Ground-state bootstrap of a Fermi–Pasta–Ulam–Tsingou chain with fixed ends

On the whole of ℝ², with ħ = 1, H = ½(p_x² + p_y²) + V and
  V = 0.5[x² + (y − x)² + y²] + 0.25[x⁴ + (y − x)⁴ + y⁴] + x².
Bound the ground energy E₀ on both sides.

Bounds, including derived ones, are rounded outwards (lower ones down, upper ones up). Widths and growth factors come from the printed numbers, and keep two significant digits.

Expanded, V = 0.5x⁴ − x³y + 1.5x²y² − xy³ + 0.5y⁴ + 2x² − xy + y². The ground state is invariant under (x, y) → (−x, −y). The partial derivatives of V are
  V_x = 2x³ − 3x²y + 3xy² − y³ + 4x − y
  V_y = −x³ + 3x²y − 3xy² + 2y³ − x + 2y
Stationarity, ⟨[H, O]⟩ = 0, gives
  O = xp_x: ⟨p_x²⟩ = 2⟨x⁴⟩ − 3⟨x³y⟩ + 3⟨x²y²⟩ − ⟨xy³⟩ + 4⟨x²⟩ − ⟨xy⟩
  O = yp_y: ⟨p_y²⟩ = −⟨x³y⟩ + 3⟨x²y²⟩ − 3⟨xy³⟩ + 2⟨y⁴⟩ − ⟨xy⟩ + 2⟨y²⟩
  O = xp_y − yp_x: −⟨x⁴⟩ + ⟨x³y⟩ − ⟨xy³⟩ + ⟨y⁴⟩ − ⟨x²⟩ − 2⟨xy⟩ + ⟨y²⟩ = 0
So E₀ = ⟨ε⟩, with ε = 1.5x⁴ − 3x³y + 4.5x²y² − 3xy³ + 1.5y⁴ + 4x² − 2xy + 2y².

Every state has ⟨O†O⟩ ≥ 0, and the ground state also has ⟨O†[H, O]⟩ ≥ 0, as O cannot lower its energy. For O = ∂_x + W, with a polynomial W, these are ⟨P⟩ ≥ 0 and ⟨N⟩ ≥ 0, where
  P = xV_x + W² − W_x, N = ½V_xx − 2WV_x + 0.5|∇W|², and likewise in the other variables.

From below:
  O = ∂_x + 2.2x − 0.4y: P₁ = 2x⁴ − 3x³y + 3x²y² − xy³ + 8.84x² − 2.76xy + 0.16y² − 2.2
  O = ∂_y − 0.4x + 1.7y: P₂ = −x³y + 3x²y² − 3xy³ + 2y⁴ + 0.16x² − 2.36xy + 4.89y² − 1.7
  ε − 0.5P₁ − 0.5P₂ = 0.5x⁴ − x³y + 1.5x²y² − xy³ + 0.5y⁴ − 0.5x² + 0.56xy − 0.525y² + 1.95
This equals 1.805 + vᵀGv, where the positive pivots of G's Gaussian elimination show that it is a sum of squares:
  v = (y², xy, x², 1), G = [0.5, −0.5, 0.45, −0.2625; −0.5, 0.6, −0.5, 0.28; 0.45, −0.5, 0.5, −0.25; −0.2625, 0.28, −0.25, 0.145], pivots ≈ 0.50, 0.10, 0.070, 0.0038
Hence E₀ ≥ 1.805.

From above:
  O = ∂_x + 2.49x − 0.203y: N₃ = −9.96x⁴ + 15.752x³y − 16.158x²y² + 6.198xy³ − 0.406y⁴ − 16.92x² + 3.604xy + 1.094y² + 5.1206545
  O = ∂_y − 0.203x + 2.13y: N₄ = −0.406x⁴ + 5.478x³y − 13.998x²y² + 13.592xy³ − 8.52y⁴ + 1.094x² + 2.072xy − 5.52y² + 3.2890545
  −ε − 0.22N₃ − 0.28N₄ = 0.80488x⁴ − 1.99928x³y + 2.9742x²y² − 2.16932xy³ + 0.97492y⁴ − 0.58392x² + 0.62696xy − 0.69508y² − 2.04747925
This equals −2.24 + vᵀGv:
  v = (y², xy, x², 1), G = [0.97492, −1.08466, 0.7, −0.34754; −1.08466, 1.5742, −0.99964, 0.31348; 0.7, −0.99964, 0.80488, −0.29196; −0.34754, 0.31348, −0.29196, 0.19252075], pivots ≈ 0.97, 0.37, 0.17, 0.010
Hence E₀ ≤ 2.24.

Give weight 1 to x and y and weight 2 to each momentum. Both conditions, for all O up to a total weight, and stationarity, for products of two such O, form a semidefinite program in the moments. Its least and greatest ⟨H⟩ bound E₀, and its duals are checked exactly. The width between the bounds is relative to the zero-point energy, E₀ − min V ≈ 1.94.

constraints | free moments | lower | upper | width | seconds
⟨V⟩ with position moments only | 8 | 0 | none | — | 0.01
weight 2, without ⟨O†[H, O]⟩ ≥ 0 | 7 | 1.82 | none | — | 0.01
weight 2 (8 operators) | 7 | 1.82 | 2.07 | 0.13 | 0.03
weight 3 (16 operators) | 15 | 1.93547 | 1.9401 | 0.0024 | 0.05
weight 4 (30 operators) | 24 | 1.93581114 | 1.9358166 | 2.8×10⁻⁶ | 0.1
weight 5 (50 operators) | 39 | 1.93581158 | 1.93581159 | 5.2×10⁻⁹ | 0.5

Trial states give E₀ ≤ 2.001 (Hartree product) and E₀ ≤ 1.93581159 (44 oscillator states a variable). The bootstrap's upper bound passes the first at weight 3.

With constraints left out at weight 3, each bound's distance from the opposite end of the best interval, [1.93581158, 1.93581159], grows by the factor in brackets:

restriction | lower | upper
momenta appear in no product | 1.9341 (×5.0) | 2.07 (×31)
no O above weight 2 mixes variables | 1.9271 (×26) | 1.950 (×3.3)
⟨O†O⟩ only without momenta | 1.15 (×2300) | 2.06 (×29)
⟨O†[H, O]⟩ ≥ 0 only to weight 2, stationarity kept | 1.82 (×340) | 2.07 (×31)
no O of weight 3 acts on y | 1.874 (×180) | 2.05 (×27)

The same constraints bound other means. The further columns are uncertified.

mean of | certified at weight 3 | a loose optimum at weight 2, without ⟨O†[H, O]⟩ ≥ 0 | Hartree product state
x² | [0.22453, 0.22521] | 0.2368 | 0.21
y² | [0.2755, 0.2777] | 0.31 | 0.25
xy | [0.05742, 0.05841] | 0.054 | 0 within 10⁻⁴
x⁴ | [0.1480, 0.1506] | 0.1018 | 0.12
p_x² | [1.1764, 1.1794] | 1.10 | 1.22

The loose optimum has ⟨x⁴⟩/⟨x²⟩² = 1.82, while the true ratio is in [2.918, 2.988]. The covariance of x and y is in [0.05742, 0.05841], so they are correlated. O = 0.65x + y − 0.01x³ − 0.02x²y − 0.01xy² has zero mean, ⟨O[H, O]⟩ ≤ 0.6983 and ⟨O²⟩ ≥ 0.4377, so E₁ − E₀ ≤ 1.596 (diagonalization gives 1.588).